Three electrons in a triple well, in one dimension

Three electrons (ħ = m = 1) move in the continuum on the whole line, in the potential v(x) = −5.5/cosh²((x + 3)/0.75) − 6/cosh²(x/0.75) − 5/cosh²((x − 3)/0.75). They have the softened Coulomb repulsion w(r) = 0.5/√(r² + 1). E is the lowest doublet, and E′ the lowest quartet.

Bounds, including those on v and orbital energies, are rounded outwards (lower ones down, upper ones up). Gaps come from the printed numbers.

Cutting the line at ±7 with Neumann conditions can only lower E, and v ≥ −0.001 outside. With one, two or three electrons out there, their repulsion dropped and the rest bounded as below, the energy is at least −7.795 − 0.001 = −7.796, −4.120 − 2 × 0.001 = −4.122 or −3 × 0.001 = −0.003. So a lower bound for |x| < 7 holds on the whole line, up to −7.796.

Inside the cuts, orbitals 1 to 4 have energies of at least −4.120, −3.705, −3.307, −1.351. Dropping w gives E ≥ −2 × 4.120 − 3.705 = −11.945.

A preliminary trial state gives E ≤ −11.17. Bazley's inequality w ≥ P[P(w + c)⁻¹P]⁻¹P − c holds for any projection P and shift c > 0. If P keeps the orbital products with energy under the cutoff −11.17 + 3c, all others stay at or above −11.17, and a finite matrix gives the bound. Projected singly, the pairs in the orbitals (1,1,2), even or odd under exchange, would trade means for harmonic means:
pair | number | ⟨w⟩ | 1/⟨1/(w + 0.5)⟩ − 0.5
(1,1) even | 1 | 0.446 | 0.442
(1,2) odd | 1.5 | 0.164 − 0.001 ≈ 0.163 | 0.162
(1,2) even | 0.5 | 0.164 + 0.001 ≈ 0.165 | 0.163
First order is about −11.945 + 0.446 + 1.5 × 0.163 + 0.5 × 0.165 ≈ −11.172. The cutoff −9.67 keeps eight doublets and gives −11.177. The best trial state's main configurations in the first eight orbitals have these uncertified weights.
orbitals | energy | in that matrix's lowest state | in the best trial state
(1,1,2) | −2 × 4.120 − 3.705 = −11.945 | 0.9996 | 0.9991
(1,2,3) | −4.120 − 3.705 − 3.307 = −11.132 | 0.0004 | 0.0004
all others | – | under 0.0005 | 0.0005

Rayleigh–Ritz with walls at ±7 gives upper bounds, and gaps are relative to w's effect, 0.773.
c | cutoff | Neumann states | lower | upper | gap | time
0.5 | −9.67 | 8 | −11.1769 | −11.1702 | 0.87% | 30 ms
1 | −8.17 | 26 | −11.1736 | −11.1712 | 0.31% | 30 ms
2 | −5.17 | 122 | −11.17203 | −11.17168 | 0.045% | 40 ms
3 | −2.17 | 377 | −11.171835 | −11.171751 | 0.011% | 90 ms
5 | 3.83 | 1379 | −11.171783 | −11.171769 | 0.0018% | 0.99 s
So −11.171783 ≤ E ≤ −11.171769. Removing electrons in turn (the least spin is lowest, by Lieb–Mattis) leaves two electrons in [−7.79455, −7.79454], costing 3.377219 to 3.377243, then one electron in [−4.11950, −4.11949], costing 3.67504 to 3.67506.

The same method encloses the other state.
state | bound without w (inside the cuts) | main orbitals and weight | lower | upper | minus E
lowest quartet | −11.132 | (1,2,3), over 99% | −10.720893 | −10.720882 | [0.450876, 0.450901]

Other repulsions give:
w | E | E′ − E
0.05/√(r² + 1) | [−11.86637, −11.86635] | [0.77655, 0.77659]
0.125/√(r² + 1) | [−11.75041, −11.75039] | [0.72216, 0.72219]
0.25/√(r² + 1) | [−11.55732, −11.55728] | [0.63158, 0.63163]
0.75/√(r² + 1) | [−10.78749, −10.78731] | [0.27089, 0.27108]